Effective mass along ∇z from the ground state's density, in a base-centred orthorhombic lattice with space group Cmcm

In the infinite continuum, H = −∇² + (∇²√ρ)/√ρ has ground state √ρ, where

ρ = 1 − 0.4 C₁ − 0.4 C₂
C₁ = cos x sin y sin z
C₂ = cos x cos y cos 2z

The coordinates are the phases of the reciprocal basis vectors, in which ∇² = ∂x² + 1.5∂y² + 0.5∂z². For small k along ∇z the lowest band is φ|k|². Bound φ = m/m*, which is also a mean-field condensate's superfluid fraction at this density.

Bounds are rounded outwards (lower ones down, upper ones up). Percentages come from the printed numbers.

For periodic u, the state √ρ exp(iκ(z + u)) has energy κ²J, where J = ⟨ρ|∇(z + u)|²⟩ is a mean over the cell. The best u is exact to order κ², so φ = min J/0.5. Subdividing the cell proves 0.43 ≤ ρ ≤ 1.57, so φ ≥ 0.43. By Cauchy–Schwarz, any conserved current also gives a lower bound. A uniform one gives φ ≥ 1/⟨1/ρ⟩ ≥ 0.95, and straight streamlines (Leggett) the mean of each line's harmonic mean, φ ≥ 0.95. At fixed z, ρ averages to 1, so no u(z) improves on φ ≤ 1.

Any u has a residual r = ∇·ρ∇(z + u), and correcting it would lower J by exactly ⟨r (−∇·ρ∇)⁻¹ r⟩. Replacing ρ there by its extremes puts the minimum between J − R/0.43 and J − R/1.57, where R = ⟨r (−∇²)⁻¹ r⟩. These 14 waves are needed, with −∇²f = tf:

wave | t | mean square
f₁ = cos x sin y cos z | 3 | 1/8
f₂ = cos x cos y sin 2z | 4.5 | 1/8
f₃ = sin 2z | 2 | 1/2
f₄ = cos 2x sin 2z | 6 | 1/4
f₅ = sin 2y cos z | 6.5 | 1/4
f₆ = cos 2y sin 2z | 8 | 1/4
f₇ = sin 4z | 8 | 1/2
f₈ = cos 2x sin 2y cos z | 10.5 | 1/8
f₉ = sin 2y cos 3z | 10.5 | 1/4
f₁₀ = cos 2x cos 2y sin 2z | 12 | 1/8
f₁₁ = cos 2x sin 4z | 12 | 1/4
f₁₂ = cos 2y sin 4z | 14 | 1/4
f₁₃ = cos 2x sin 2y cos 3z | 14.5 | 1/8
f₁₄ = cos 2x cos 2y sin 4z | 18 | 1/8

∇z·∇C₁ = 0.5 f₁ and ∇z·∇C₂ = −f₂. So u = 0 has r = −0.2 f₁ + 0.4 f₂ and R = 0.2²×(1/8)/3 + 0.4²×(1/8)/4.5 ≈ 0.006111, giving 0.971 ≤ φ ≤ 0.993. Next vary u in f₁ and f₂.

−∇·(C₁∇f₁) = (1/8) f₃ + (3/8) f₄ − (1/2) f₆ − (3/4) f₁₀
−∇·(C₂∇f₁) = (5/16) f₅ + (9/16) f₈ + (9/16) f₉ + (13/16) f₁₃
−∇·(C₁∇f₂) = (1/2) f₅ + (3/4) f₈ − (3/4) f₉ − f₁₃
−∇·(C₂∇f₂) = (1/2) f₇ + (3/4) f₁₁ + (7/8) f₁₂ + (9/8) f₁₄

With coefficients c₁ and c₂, J = 0.5 + 0.05 c₁ − 0.1 c₂ + 0.375 c₁² + 0.5625 c₂². Near its minimum, u = −0.067 f₁ + 0.089 f₂ has J ≈ 0.493889 and
r = 0.001 f₁ − 0.0005 f₂ − 0.00335 f₃ − 0.01005 f₄ + 0.009425 f₅ + 0.0134 f₆ + 0.0178 f₇ + 0.011625 f₈ − 0.041775 f₉ + 0.0201 f₁₀ + 0.0267 f₁₁ + 0.03115 f₁₂ − 0.057375 f₁₃ + 0.04005 f₁₄.
Then R ≈ 0.000155 (its largest parts being 27% from f₉, 18% from f₁₃ and 13% from f₇), so 0.98705 ≤ φ ≤ 0.98759. The best u has the symmetry of ∇z·∇ρ, and all such waves up to a cutoff give:

symmetrized waves in u | J/0.5 ≤ | φ ≥ | φ ≤ | width/(1 − φ) | time
3 with t ≤ 4.5 | 0.98778 | 0.98706 | 0.98758 | 4.1% | 2 ms
8 with t ≤ 8 | 0.98771 | 0.98714 | 0.98756 | 3.3% | 13 ms
20 with t ≤ 15 | 0.987478 | 0.987406 | 0.987459 | 0.42% | 0.8 ms
45 with t ≤ 27 | 0.9874466 | 0.9874417 | 0.9874453 | 0.029% | 1 ms
100 with t ≤ 46.5 | 0.98744438 | 0.98744417 | 0.98744432 | 0.0012% | 10 ms

So 1.01271532 ≤ m*/m ≤ 1.01271549. Second order in ρ − 1 gives 1 − 0.006111/0.5, which is provably too high, by about 2.7% of 1 − φ. Along ∇x, φ lies in [0.9886, 0.9887], so that direction is lighter. Along ∇y, φ lies in [0.9827, 0.9828], so that direction is heavier.

Changing the modulation gives:

ρ | second order | certified φ
1 − 0.2 C₁ − 0.2 C₂ | 0.9969 | [0.9969, 0.9970]
1 − 0.4 C₂ | 0.9911 | [0.9909, 0.9910]
1 − 0.4 C₁ | 0.9967 | [0.9966, 0.9967]